A moment hierarchy for spins 1 on a 13-site fragment of the square lattice

All 13 sites have spin s = 1. H = Σ J Sᵢ·Sⱼ over 16 bonds:
J = 1 on 1–2, 1–4, 2–3, 2–5, 3–6, 4–5, 5–6, 5–7, 7–9, 8–9, 8–11, 9–10, 9–12, 10–13, 11–12, 12–13
It has 1,594,323 states and 8 site symmetries. Enclose its ground-state energy E₀.

Bounds are rounded outwards (lower ones down, upper ones up). Gaps and percentages come from the printed bounds.

Luttinger–Tisza. As a matrix, J + diag(μ) ⪰ 0 for μ = 2 on {1,3,4,6,7,8,10,11,13}, 3 on {2,12} and 4 on {5,9}. Then H + ½Σ μSᵢ² is a sum of squares, and E₀ ≥ −½Σ μ s(s+1) = −½(9×2×2 + 2×3×2 + 2×4×2) ≥ −32.000. With s² instead, unentangled states have ⟨H⟩ ≥ −16.000.

Or split H into solvable pieces and their symmetry images, and add up the minima. S(A) sums the spins on the sites A:
  S₅·S(2,4,6,7) ≥ −1×(4 + 1) = −5; likewise S₉·S(7,8,10,12)
  S₁·S(2,4) ≥ −1×(2 + 1) = −3; likewise S₃·S(2,6), S₁₁·S(8,12) and S₁₃·S(10,12)
So E₀ ≥ −2×5 − 4×3 = −22. Luttinger–Tisza's optimum would make S₅·S(2,4,6,7) ≈ −8.0, below its minimum.

Singlets on 1–4, 3–6, 5–7, 8–11, 9–12, 10–13 give E₀ ≤ −6×2 = −12.

Matrix-product states of spin 1 keeping 10, 30 and 51 multiplets (0.6 s) certify E₀ ≤ −20.939, −20.941 and −20.941. From below, minimize ⟨H⟩ over moments that obey ⟨O†O⟩ ≥ 0 for O in a growing span of operators, and two commutator conditions that any ground state meets. Quadratics are Sᵢ·Sⱼ, Sᵢ×Sⱼ and the symmetric traceless tensors SᵢᵃSⱼᵇ (also with i = j). Gaps are relative to the best trial energy, −20.941:
  the identity and the 13 spins, which is Luttinger–Tisza with the best μ (23 moments, <0.1 s): E₀ ≥ −32.000, gap 53%
  + quadratics on the 16 bonds (159 moments, <0.1 s): E₀ ≥ −21.595, gap 3.1%
  + quadratics on 35 pairs within distance 2 (385 moments, 0.2 s): E₀ ≥ −21.147, gap 0.98%
  + quadratics on all 78 pairs (632 moments, 0.6 s): E₀ ≥ −21.061, gap 0.57%
  + ⟨[H, Sᵢ·Sⱼ×Sₖ]⟩ = 0 (632 moments, 0.5 s): E₀ ≥ −21.045, gap 0.50%
  + ⟨[O†, [H, O]]⟩ ≥ 0 (632 moments, 1 s): E₀ ≥ −21.027, gap 0.41%
  + Sᵢ(Sⱼ·Sₖ) and Sᵢ·Sⱼ×Sₖ on connected sites (1600 moments, 3 s): E₀ ≥ −20.959, gap 0.086%
So −1.6123 ≤ E₀/13 ≤ −1.6108. Entanglement gains at least −16 + 20.941 = 4.941, and the enclosure's width, 0.018, is 0.36% of that.

The quadratics gain 10.939 in reaching −21.061. That bound falls to −21.752 (6% of the gain lost) without Sᵢ·Sⱼ, falls to −24.951 (36% of the gain lost) without Sᵢ×Sⱼ and barely changes without the tensors.

Uncertified mean ⟨Sᵢ·Sⱼ⟩ in the last relaxation (trial state in brackets), for 38 of the 78 pairs:
  distance 1: −1.319 (−1.319) on 4 pairs like 1–2, −1.543 (−1.542) on 4 pairs like 1–4, −1.169 (−1.169) on 2 pairs like 2–5, −1.212 (−1.213) on 4 pairs like 4–5, −1.160 (−1.155) on 2 pairs like 5–7
  distance 2: 0.835 (0.836) on 2 pairs like 1–3, 0.925 (0.926) on 4 pairs like 1–5
  distance 3: −0.870 (−0.872) on 4 pairs like 1–6
  distance 4: 0.472 (0.474) on 4 pairs like 1–9
  distance 5: −0.432 (−0.438) on 8 pairs like 1–8
The pieces' gap of 5.1% arises as the trial state's unrounded correlations give S₅·S(2,4,6,7) ≈ −4.75 against −5 and S₁·S(2,4) ≈ −2.86 against −3.

With ⟨H⟩ at most the trial energy, quadratics and commutators certify that in any ground state ⟨Sᵢ·Sⱼ⟩, averaged over the 2 pairs like 5–7, is in [−1.25, −1.057], below the unentangled limit −1. Likewise 1.5 ≤ S(S+1) ≤ 2.8, so the total spin is 1. As no loop is frustrated, Lieb–Mattis agrees.